Casimir bounds for Fe₄Co₂ as a sulfide-bridged octahedron

Sites 1, 2 are Fe²⁺ (s = 2); sites 3, 6 are Co²⁺ (s = 3/2); sites 4, 5 are Fe³⁺ (s = 5/2). H = Σ J Sᵢ·Sⱼ over 12 bonds (model values, cm⁻¹):
J = 300 on 4–5
J = 150 on 3–4, 3–5, 4–6, 5–6
J = 100 on 1–2, 1–3, 1–5, 1–6, 2–3, 2–4, 2–6
Bound E₀, the lowest of its 14,400 energies, by splitting H into solvable pieces.

Bounds are rounded outwards (lower ones down, upper ones up). Gaps, the slack and its shares come from the printed numbers.

If H is a sum of pieces, E₀ is at least the sum of their lowest eigenvalues. S(A) sums the spins on the sites A, so S(A)² = Σ s(s+1) + 2Σ Sᵢ·Sⱼ. Two such spins of sizes a and b, coupled to c (written a ⊗ b → c), have S(A)·S(B) = [c(c+1) − a(a+1) − b(b+1)]/2. Images are under the 4 symmetries generated by (3 6) and (1 2)(4 5).

Minimizing each bond, E₀ ≥ −100×2×(2 + 1) − 4×100×(3/2)×(2 + 1) − 2×100×2×(5/2 + 1) − 4×150×(3/2)×(5/2 + 1) − 300×(5/2)×(5/2 + 1) = −9575. That would need S₁·S(2,3,5,6) = −6 − 2×4.5 − 7 = −22, below its minimum −17.

A star is a site with some of its neighbours. A linear program shares the couplings among stars:
  50 S₃·S(1,2,4,5) ≥ −50×(3/2)×(9 + 1) = −750; likewise S₆·S(1,2,4,5)
  100 S₄·S(2,3,5,6) ≥ −100×(5/2)×(15/2 + 1) = −2125; likewise S₅·S(1,3,4,6)
  50 S₁·S(2,3,6) ≥ −50×2×(5 + 1) = −600; likewise S₂·S(1,3,6)
  100 S₄·S₅ ≥ −100×(5/2)×(5/2 + 1) = −875
Pairs in several pieces get their full J: 2×50 = 100 on 1–2, 1–3; 100 + 50 = 150 on 3–4; 3×100 = 300 on 4–5 (and pairs equivalent by symmetry). So E₀ ≥ −2×750 − 2×2125 − 2×600 − 875 = −7825. No weights do better: ⟨Sᵢ·Sⱼ⟩ = −4.5 on 1–2; −3.75 on 1–3, 1–6, 2–3, 2–6, 3–4, 3–5, 4–6, 5–6; −5 on 1–5, 2–4; −8.75 on 4–5 obeys all such inequalities at this energy. But it makes S(3,4,5)² = 21.25 + 2×(−2×3.75 − 8.75) = −11.25, below its minimum 0.75.

Adding triangles:
  25 S(1,2,3)² ≥ 25×(1/2)×(3/2) = 18.75; likewise S(1,2,6)²
  25 S(1,3,5)² ≥ 0; likewise S(1,5,6)², S(2,3,4)² and S(2,4,6)²
  50 S(3,4,5)² ≥ 50×(1/2)×(3/2) = 37.5; likewise S(4,5,6)²
  100 S₄·S₅ ≥ −100×(5/2)×(5/2 + 1) = −875
Pairs in several pieces get their full J: 2×50 = 100 on 1–2, 1–3, 1–5; 100 + 50 = 150 on 3–4; 3×100 = 300 on 4–5 (and pairs equivalent by symmetry). Subtract the squares' s(s+1) terms, 200×6 + 250×3.75 + 300×8.75 = 4762.5. So E₀ ≥ 2×18.75 + 2×37.5 − 875 − 4762.5 = −5525. Bicliques such as S(1,4)·S(2,3,5,6) gain nothing.

S(A)², S(B)² and S(A)·S(B) commute, so mixed pieces are solvable too, bonded or not:
  100 S(3,6)·S(1,2,4,5) + 50 S(1,2,4,5)² is least at 3 ⊗ 3 → 0: 100×(−12) + 50×12 = −600
  50 S(3,6)·S(4,5) + 100 S(4,5)² is least at 3 ⊗ 1 → 2: 50×(−4) + 100×2 = 0
  −100 S₁·S₄ ≥ −100×2×(5/2) = −500; likewise S₂·S₅
Pairs in several pieces get their full J: 100 − 100 = 0 on 1–4; 100 + 50 = 150 on 3–4; 200 + 100 = 300 on 4–5 (and pairs equivalent by symmetry). Subtract the squares' s(s+1) terms, 100×6 + 300×8.75 = 3225. So E₀ ≥ −600 − 2×500 − 3225 = −4825.

Any state's mean energy bounds E₀ from above. A collinear state with 2, 5 down frustrates 1–3, 1–6, 3–4, 4–6 and gives −1875 − 2×562.5 − 2×500 − 400 − 2×300 + 2×300 + 2×562.5 = −3275. In a coupled state Sᵢ acts as gᵢS(A) (projection theorem), with g = 1 at first. Joining A to B adds the energy K times the product S(A)·S(B), where K = Σ J gᵢgⱼ over the bonds between them:
  Align S(1,4) to 9/2: g = 4/9 for s = 2 and 5/9 for s = 5/2.
  Align S(2,5) to 9/2: g = 4/9 for s = 2 and 5/9 for s = 5/2.
  Align S(3,6) to 3: g = 1/2.
  S(1,4) with S(2,5), 9/2 ⊗ 9/2 → 3: product (12 − 24.75 − 24.75)/2 = −18.75, K = 100×(4/9)×(4/9) + 2×100×(4/9)×(5/9) + 300×(5/9)×(5/9) = 13100/81, energy −81875/27; g scales by 1/2 and 1/2.
  S(1,2,4,5) with S(3,6), 3 ⊗ 3 → 0: product (0 − 12 − 12)/2 = −12, K = 4×100×(2/9)×(1/2) + 4×150×(5/18)×(1/2) = 1150/9, energy −4600/3.
So E₀ ≤ −81875/27 − 4600/3 < −4565.7, with S = 0.

method | certified E₀ | relative gap to −4663.1
12 bonds | ≥ −9575.0 | 105%
+ 66 stars | ≥ −7825.0 | 68%
+ 8 triangles | ≥ −5525.0 | 18%
+ 30 bicliques | ≥ −5525.0 | 18%
4 pieces as above | ≥ −4825.0 | 3.5%
SDP, ⟨O†O⟩ ≥ 0 for O linear in the spins (7 moments, <0.1 s) | ≥ −5464.8 | 17%
SDP, O quadratic (51 moments, <0.1 s) | ≥ −4672.1 | 0.19%
collinear | ≤ −3275.0 | 30%
coupled | ≤ −4565.7 | 2.1%
diagonalization (blocks ≤ 262, 0.1 s) | −4663.2 to −4663.1 | 0

Uncertified ⟨Sᵢ·Sⱼ⟩, averaged over images, in the ground state (coupled state in brackets): −2.89 (−3.70) on 1–2, −1.86 (−1.33) on 1–3, −4.10 (−4.63) on 1–5, −1.14 (−1.67) on 3–4, −7.09 (−5.79) on 4–5. The last split's slack, −4663.1 + 4825 = 161.9, divides among its pieces by how far their means in that state (from unrounded correlations) exceed their minima:
piece | mean | minimum | share with images
50 S(3,6)·S(4,5) + 100 S(4,5)² | 104.6 | 0 | 65%
−100 S₁·S₄ | −471.4 | −500 | 35%
100 S(3,6)·S(1,2,4,5) + 50 S(1,2,4,5)² | −600 | −600 | 0%

Diagonalization finds S = 0 for the ground state. It puts other total spins, led by 1, above −4598.1, so at least 65 cm⁻¹ higher.